The first gap of a non-separable two-dimensional optical lattice, without searching the zone

An atom in the infinite continuum has H = −(∂x² + 0.75∂y²) + V, of period 2π in each coordinate, with

V = −C₁ − C₂ − 0.4 C₃
C₁ = cos x
C₂ = cos y
C₃ = cos x cos y

All quantities are dimensionless, and Eₙ(k) is the nth Bloch level. Bound Δ = min E₂(k) − max E₁(k).

Bounds are rounded outwards (lower ones down, upper ones up). Percentages and bounds on Δ come from the printed numbers.

First compare with separable potentials. For factors in [−1, 1], a product falls short of 1 by at most the sum of their shortfalls, and is at most the mean of their squares. Both bounds are exact at the origin:

−1 + cos x + cos y ≤ C₃ ≤ 1/2 + (1/4) cos 2x + (1/4) cos 2y
V ≥ V₋ = −0.2 − cos x − 0.1 cos 2x − cos y − 0.1 cos 2y
V ≤ V₊ = 0.4 − 1.4 cos x − 1.4 cos y

Their bands are sums of one-dimensional bands, whose edges are periodic or antiperiodic levels. Leaving out the constants:

axis | V₋: band 1 starts above | V₋: band 2 starts above | V₊: band 1 ends below
x | −0.398 | 0.619 | −0.624
y | −0.471 | 0.501 | −0.723

So E₁ ≤ 0.4 − 0.624 − 0.723 = −0.947 and, exciting along y, E₂ ≥ −0.2 − 0.398 + 0.501 = −0.097. That proves Δ ≥ 0.85.

Next put walls at x, y = ±π. Every Bloch state is allowed by free (Neumann) walls, and every state within hard (Dirichlet) walls obeys any Bloch condition. So at all k, E₂ is at least the second free level N₂, and E₁ at most the first hard level D₁. The box's states separate by parity. Term by term, V ≥ v = −(1×1 + 1×1 + 0.4×1) = −2.4.

The factor cosⁿ(x/2) vanishes on the walls, and has ⟨−∂x²⟩ = n²/(8n − 4) and ⟨cos hx⟩ = n!²/[(n − h)!(n + h)!]. The product with n = 2 and 3 has kinetic energy 1/3 + 27/80, and ⟨C₁⟩ = 2/3, ⟨C₂⟩ = 3/4 and ⟨C₃⟩ = 1/2. So D₁ ≤ −0.945.

N₂ is the least of the second all-even free level and the other parities' lowest ones. To see how one is bounded, take the lowest that is odd only in y.

function | kinetic energy t | mean square
f₁ = sin(y/2) | 0.1875 | 1/2
f₂ = cos x sin(y/2) | 1.1875 | 1/4
f₃ = sin(3y/2) | 1.6875 | 1/2
f₄ = cos x sin(3y/2) | 2.6875 | 1/4
f₅ = cos 2x sin(y/2) | 4.1875 | 1/4
f₆ = cos 2x sin(3y/2) | 5.6875 | 1/4

C₁f₁ = f₂
C₂f₁ = −(1/2) f₁ + (1/2) f₃
C₃f₁ = −(1/2) f₂ + (1/2) f₄
Vf₁ = 0.5 f₁ − 0.8 f₂ − 0.5 f₃ − 0.2 f₄
C₁f₂ = (1/2) f₁ + (1/2) f₅
C₂f₂ = −(1/2) f₂ + (1/2) f₄
C₃f₂ = −(1/4) f₁ + (1/4) f₃ − (1/4) f₅ + (1/4) f₆
Vf₂ = −0.4 f₁ + 0.5 f₂ − 0.1 f₃ − 0.5 f₄ − 0.4 f₅ − 0.1 f₆

Orthogonal to f₁ and f₂, H ≥ t + v ≥ 1.6875 − 2.4 = −0.7125. So E = −0.93 is a lower bound if the Schur complement of H − E on f₁ and f₂ is nonnegative. Each other function lowers that by at most the product of its couplings over t + v − E, which leaves 1/2 × [[a, b], [b, c]], with
a = 1.6175 − 0.25/0.2175 − 0.02/1.2175 ≥ 0.451
c = 1.30875 − 0.01/0.2175 − 0.125/1.2175 − 0.08/2.7175 − 0.005/4.2175 ≥ 1.129
|b| = |−0.4 − 0.05/0.2175 − 0.05/1.2175| ≤ 0.671
As a > 0 and ac ≥ b², this level is at least −0.93. That is no better than the −0.097 from V₋.

In large bases of sines and cosines, Ritz's method and a Schur complement, with V ≥ −2.4 on the omitted functions, give:

walls | first function | its energy | lowest level | second level
free | 1 | 0 | [−1.005, −1.004] | [0.775, 0.776]
free | sin(y/2) | 0.6875 | [0.08464, 0.08465] | –
free | sin(x/2) | 0.75 | [0.177, 0.178] | –
free | sin(x/2) sin(y/2) | 1.3375 | [1.056, 1.057] | –
hard | cos(x/2) cos(y/2) | −0.6625 | [−0.97949, −0.97948] | –

So N₂ ≥ 0.08464, from the sin(y/2) level, D₁ ≤ −0.97948, and Δ ≥ 1.06412. Conversely, E₂ ≤ 0.08465 at k = (0, 1/2) and E₁ ≥ −0.97949 at (1/2, 1/2), so Δ ≤ 1.06414. Reflected in the walls, a box's states are Bloch states, and here the walls lose nothing within the precision. Smaller bases, with at least one function for each level, fall short of that upper bound on Δ as follows.

kinetic energy up to | free functions | N₂ ≥ | D₁ ≤ | Δ ≥ | relative shortfall | time
1 | 7 | −1.40 | −0.66 | −0.74 | 170% | 9 ms
2.5 | 13 | −0.41 | −0.94 | 0.53 | 50% | 19 ms
5 | 24 | 0.073 | −0.975 | 1.048 | 1.5% | 9 ms
10 | 44 | 0.08459 | −0.97944 | 1.06403 | 0.010% | 10 ms

Moving one pair of walls to 0 and 2π gives N₂ ≥ −0.987 and D₁ ≤ 0.192 for x; N₂ ≥ −0.998 and D₁ ≤ 0.116 for y. Each of these fails to separate the bands.